A sum of squares for a compass model on an infinite zigzag ladder

Each site has a spin ½ with Pauli matrices X, Y, Z, and a string is a product of these. H is the sum of h over all shifts of the site numbers by multiples of 2. Enclose the ground-state energy per cell, e₀, for
  (a) h = Z₁Z₂ − X₁X₃ + Y₂Y₃ − X₂X₄
  (b) h = 2Z₁Z₂ + 4X₁X₃ + Y₂Y₃ + 2X₂X₄

Bounds are rounded outwards (lower ones down, upper ones up). Unless stated otherwise, percentages come from the rounded numbers as printed.

(a) Giving each term its own lowest eigenvalue, e₀ ≥ −4. The aim is to write the energy as a constant plus squares A†A, whose means cannot be negative. H is unchanged by shifts. Average the ground state over them, and write ≃ between operators that then have equal means. In A†A, two strings with real coefficients leave a cross term only if they commute, and a relative factor i reverses that. Take
  A₁ = 6 + 2Y₂Y₃ − 2X₂X₄ + 2Z₃Z₄ − 3X₃X₅ − iZ₄Y₅X₆ − iY₄X₅Z₆
    A₁†A₁ = 59 + 24Y₂Y₃ − 24X₂X₄ + 24Z₃Z₄ − 36X₃X₅ + 12X₂X₃X₄X₅ + 4X₂Y₄Y₅X₆ − 4X₂Z₄X₅Z₆ − 4Z₃X₄X₅Z₆ − 6X₃Z₄Z₅X₆ ≃ 59 + 24Y₂Y₃ − 24X₂X₄ + 24Z₁Z₂ − 36X₁X₃ + 12X₂X₃X₄X₅ + 4X₂Y₄Y₅X₆ − 4X₂Z₄X₅Z₆ − 4Z₁X₂X₃Z₄ − 6X₁Z₂Z₃X₄
  A₂ = 7 + 6Y₄Y₅ − 4X₄X₆ + 4Z₅Z₆ + 3iX₃Y₄Z₅ + 2iZ₃X₄Y₅ + 2iX₂Z₄Y₅
    A₂†A₂ = 134 + 84Y₄Y₅ − 56X₄X₆ + 56Z₅Z₆ − 36X₃X₅ + 24Z₃Z₄ − 24X₂X₄ + 24X₃Z₄Z₅X₆ − 16X₂Y₄Y₅X₆ + 16Z₃X₄X₅Z₆ + 16X₂Z₄X₅Z₆ + 12X₂X₃X₄X₅ ≃ 134 + 84Y₂Y₃ − 80X₂X₄ + 80Z₁Z₂ − 36X₁X₃ + 24X₁Z₂Z₃X₄ − 16X₂Y₄Y₅X₆ + 16Z₁X₂X₃Z₄ + 16X₂Z₄X₅Z₆ + 12X₂X₃X₄X₅
Let W = 4A₁†A₁ + A₂†A₂, and compare it with the energy term by term:
operator | coefficient in W | in 180h
Z₁Z₂ | 4·24 + 80 = 176 | 180
X₁X₃ | 4·(−36) − 36 = −180 | −180
Y₂Y₃ | 4·24 + 84 = 180 | 180
X₂X₄ | 4·(−24) − 80 = −176 | −180
X₂X₃X₄X₅ | 4·12 + 12 = 60 | 0
X₂Y₄Y₅X₆ | 4·4 − 16 = 0 | 0
X₂Z₄X₅Z₆ | 4·(−4) + 16 = 0 | 0
Z₁X₂X₃Z₄ | 4·(−4) + 16 = 0 | 0
X₁Z₂Z₃X₄ | 4·(−6) + 24 = 0 | 0
1 | 4·59 + 134 = 370 | 0
So 180h ≃ W − 370 + 4Z₁Z₂ − 4X₂X₄ − 60X₂X₃X₄X₅. As ⟨W⟩ ≥ 0 and no string's mean exceeds 1 in size, e₀ ≥ (−370 − 4 − 4 − 60)/180 = −73/30 ≥ −2.4334.

For an upper bound, start from the uniform mixture with X₁X₃ = X₂X₄ = X₃X₅ = X₄X₆ = 1, repeated every four sites. With c = cos θ and s = sin θ, U = exp(iθG/2) has U†PU = cP + i·sPG if P anticommutes with G. Apply U, with all its repeats, in turn for
  G = Z₄Y₅X₆, c₁ = 24/25, s₁ = 7/25
  G = X₂Z₃Y₄, c₂ = 24/25, s₂ = −7/25
  G = Y₁Z₂X₃, c₃ = 40/41, s₃ = −9/41
Only products of the fixed strings have nonzero means in the starting state, so ⟨Z₁Z₂⟩ = c₁c₂s₃ = −5184/25625, ⟨X₁X₃⟩ = ⟨X₂X₄⟩ = ⟨X₃X₅⟩ = ⟨X₄X₆⟩ = c₁c₂c₃ = 4608/5125, ⟨Y₂Y₃⟩ = 0, ⟨Z₃Z₄⟩ = c₁s₂c₃ = −1344/5125, ⟨Y₄Y₅⟩ = −s₁ = −7/25. The terms of h and of its shift by 2 give e₀ ≤ [−5184/25625 − 4608/5125 − 4608/5125 − 1344/5125 − 4608/5125 − 7/25 − 4608/5125]/2 ≤ −2.1705.

Hence −2.4334 ≤ e₀ ≤ −2.1705, a gap of 12% of the trial energy's depth below the spectrum's mean (at 0). A ring of 12 sites gives −2.251 (uncertified). Of the unrounded lower bound's slack in that ring, in shares rounded to add up, the squares in turn hold 41%, 36%, and the leftover terms 23%.

(b) Term by term, e₀ ≥ −9. Average as before. Take
  A₁ = 4Z₃Z₄ − Z₅Z₆ + 3iX₂Z₃Y₄
    A₁†A₁ = 26 − 8Z₃Z₄Z₅Z₆ + 24X₂X₄ ≃ 26 − 8Z₁Z₂Z₃Z₄ + 24X₂X₄
  A₂ = 12 + 2Z₁Z₂ + 8X₁X₃ + 2Y₂Y₃ + 3X₂X₄ + 2Z₃Z₄
    A₂² = 229 + 48Z₁Z₂ + 192X₁X₃ + 48Y₂Y₃ + 72X₂X₄ + 48Z₃Z₄ + 8Z₁Z₂Z₃Z₄ + 48X₁X₂X₃X₄ ≃ 229 + 96Z₁Z₂ + 192X₁X₃ + 48Y₂Y₃ + 72X₂X₄ + 8Z₁Z₂Z₃Z₄ + 48X₁X₂X₃X₄
Let W = A₁†A₁ + A₂²:
operator | in W | in 48h
Z₁Z₂ | 96 | 96
X₁X₃ | 192 | 192
Y₂Y₃ | 48 | 48
X₂X₄ | 24 + 72 = 96 | 96
Z₁Z₂Z₃Z₄ | −8 + 8 = 0 | 0
X₁X₂X₃X₄ | 48 | 0
1 | 26 + 229 = 255 | 0
So 48h ≃ W − 255 − 48X₁X₂X₃X₄. Thus e₀ ≥ (−255 − 48)/48 = −101/16 = −6.3125.

For an upper bound, start from the uniform mixture with X₁X₃ = X₂X₄ = X₃X₅ = X₄X₆ = −1, repeated every four sites. Apply U, with all its repeats, in turn for
  G = X₄Z₅Y₆, c₁ = 40/41, s₁ = 9/41
  G = Z₃Y₄X₆, c₂ = 40/41, s₂ = 9/41
Then ⟨Z₁Z₂⟩ = −s₁c₂ = −360/1681, ⟨X₁X₃⟩ = ⟨X₂X₄⟩ = ⟨X₃X₅⟩ = ⟨X₄X₆⟩ = −c₁c₂ = −1600/1681, ⟨Y₂Y₃⟩ = ⟨Y₄Y₅⟩ = 0, ⟨Z₃Z₄⟩ = −c₁s₂ = −360/1681. The terms of h and of its shift by 2 give e₀ ≤ [2·(−360/1681) + 4·(−1600/1681) + 2·(−1600/1681) + 2·(−360/1681) + 4·(−1600/1681) + 2·(−1600/1681)]/2 ≤ −6.1392.

Hence −6.3125 ≤ e₀ ≤ −6.1392, a gap of 2.8% of the trial energy's depth below the spectrum's mean (at 0). A ring of 12 sites gives −6.209. The squares hold 50%, 43%, and the leftover terms 7%.